Lower bounds from smaller clusters, for t π⁺ p̄ p̄

Four point charges move in continuous three-dimensional space, with H = Σ pᵢ²/2mᵢ + Σᵢ<ⱼ qᵢqⱼ/rᵢⱼ and ħ = 1. Particles 1 to 4 are t, p̄, p̄, π⁺, with charges +1, −1, −1, +1 and masses 26.58, 8.88, 8.88, 1.321 in muon masses, so that energies are in muonic hartree. Only Coulomb forces act, and nothing decays. E is the bottom of the spectrum, at zero total momentum, with identical particles symmetric in space. Labels such as 12 name groups of particles. Bound E by splitting H.

Bounds are rounded outwards (lower ones down, upper ones up). Gaps, and percentages of them, come from the printed numbers.

If H is split into pieces, E is at least the sum of their ground energies. An attraction −g/r with kinetic energy νk²/2, where the momentum k is conjugate to the separation, has the ground energy −g²/(2ν). An isolated pair has ν = 1/mᵢ + 1/mⱼ:
attracting pairs | g | ν | energy alone
12, 13 | 1 | 1/26.58 + 1/8.88 | −3.328
24, 34 | 1 | 1/8.88 + 1/1.321 | −0.5750

Drop the repulsions (14, 23) and divide each particle's kinetic energy equally among its attractions. Rounded down, the pairs get ν₁₂ = ν₁₃ = 0.07511; ν₂₄ = ν₃₄ = 0.4348, so E ≥ −½[2 × 1/0.07511 + 2 × 1/0.4348] ≥ −15.614. Better, particle 1 gives 0.5 to 12 and 0.5 to 13; 2 gives all to 12; 3 gives all to 13; 4 gives 0.5 to 24 and 0.5 to 34. Then ν₁₂ = ν₁₃ = 0.1314; ν₂₄ = ν₃₄ = 0.3785, and E ≥ −½[2 × 1/0.1314 + 2 × 1/0.3785] ≥ −10.253.

At zero total momentum p₁ can be eliminated, and any combination Σcₙpₙ with cⱼ − cᵢ = 1 (and c₁ = 0) is conjugate to the separation of i and j. A semidefinite program picks
k₁₂ = p₂ + 0.135p₃ + 0.347p₄, ν₁₂ = 0.145
k₁₃ = 0.135p₂ + p₃ + 0.347p₄, ν₁₃ = 0.145
k₂₄ = −0.071p₂ + 0.023p₃ + 0.929p₄, ν₂₄ = 0.439
k₃₄ = 0.023p₂ − 0.071p₃ + 0.929p₄, ν₃₄ = 0.439
To three decimals, Σνk² is 0.15p₂² + 0.15p₃² + 0.793p₄² + 0.075p₂·p₃ + 0.075p₂·p₄ + 0.075p₃·p₄, and twice the kinetic energy is 0.15p₂² + 0.15p₃² + 0.795p₄² + 0.075p₂·p₃ + 0.075p₂·p₄ + 0.075p₃·p₄. Unrounded, the latter minus the former is positive semidefinite. So E ≥ −½[2 × 1/0.145 + 2 × 1/0.439] ≥ −9.175.

A triple can also keep part of a repulsion. Each takes a positive part of the kinetic form, which fixes its three ν (rounded here, with their shares of the isolated values; the rest of each is spent in triples that lack that pair). Its energy is at least inf (hφ)/φ for its Hamiltonian h and any φ > 0 (Barta). Here log φ is a polynomial of 255 terms in compactified distances, and Bernstein expansions verify the infimum. With optimized shares:
123: potential −0.79/r₁₂ − 0.79/r₁₃ + 0.86/r₂₃, with ν₁₂ = 0.1128 (75%), ν₁₃ = 0.1128 (75%), ν₂₃ = 0.1383 (61%). Its pair 12 alone would have −2.766, and the triple is above −2.7910.
124 (and likewise 134): potential −0.21/r₁₂ − 0.63/r₂₄ + 0.5/r₁₄, with ν₁₂ = 0.03705 (25%), ν₂₄ = 0.30142 (35%), ν₁₄ = 0.15357 (19%). Its pair 24 alone would have −0.6584, and the triple is above −0.6661.
234: potential −0.37/r₂₄ − 0.37/r₃₄ + 0.14/r₂₃, with ν₂₄ = 0.3939 (45%), ν₃₄ = 0.3939 (45%), ν₂₃ < 0.0001. Its pair 24 alone would have −0.1738, and the triple is above −0.3771.
So E ≥ −2.7910 − 2 × 0.6661 − 0.3771 ≥ −4.501.

Alternatively, keep all six forces. At each distance R of its nuclei, a hydrogen molecule's electrons lie above the clamped curve W(R), which includes 1/R and is bounded below separately. Let −ε(s) be the resulting lower bound on the nuclear motion sk²/2 + W, so that ε(0) = 1.1746. Let 2 and 3 play the molecule's electrons, with an inverse mass of at least a = 0.1126, and keep only the relative motion of 1 and 4, whose inverse masses, rounded down, add up to ν = 0.79462. Scaling gives s = ν/a ≥ 7, and E ≥ −ε/a = −1.0118/0.1126 ≥ −8.986. Better, give a share θ of the whole potential to this molecule, with a = 0.1118, and the rest to a second, of opposite charges, in which 1 and 4 play the electrons, with inverse mass b = 0.03762. What is left lets the nuclei vibrate with s = (0.79462 − 2b)/a ≥ 6.4 and (0.2252 − 2a)/b ≥ 0.042. So E ≥ −1.0118θ²/a − 1.1168(1 − θ)²/b, whose maximum, near θ = 0.766, is at least −6.936. The value ε = 1.0118 isn't set by the well, but is all that is proved about W beyond R = 170.

From above, 200 correlated Gaussians give E ≤ −4.064, in ball arithmetic. Relative to that energy:
pieces | E ≥ | gap | seconds
pairs, equal shares | −15.614 | 284% | –
pairs, tuned shares | −10.253 | 152% | –
pairs, mixed momenta | −9.175 | 126% | 0.02
triples | −4.501 | 11% | 80
one hydrogen molecule | −8.986 | 121% | –
two hydrogen molecules | −6.936 | 71% | –
Thus −4.501 ≤ E ≤ −4.064, from the row for triples. Triples close 91% of the gap that pairs leave.

The rest is uncertified. The triples' own trial energies add up to −4.450, so up to about 12% of their gap comes from bounding them, and the rest from the splitting. With the repulsions dropped, the best triples would give about −9.05. In the Gaussian state the repulsion is 1.01 (14) and 2.06 (23), or 60% of the pairs' gap of 5.111. Each triple's mean in that state exceeds its bound. The last column is the loss, relative to |E|, of the best splitting without that triple and its copies.
triple | mean | excess, over all copies | loss without it
123 | −2.7278 | 0.0632 | 61%
124 (×2) | −0.5470 | 0.2382 | 27%
234 | −0.2427 | 0.1344 | 5.4%

The relaxations' optimal ⟨1/r⟩, beside the Gaussian state's:
pairs | coupling | pairs' optimum | triples' optimum | Gaussians
12, 13 | −1 | 6.90 | 4.1 | 4.53
14 | +1 | dropped | 0.61 | 1.01
23 | +1 | dropped | 1.1 | 2.06
24, 34 | −1 | 2.28 | 1.2 | 1.08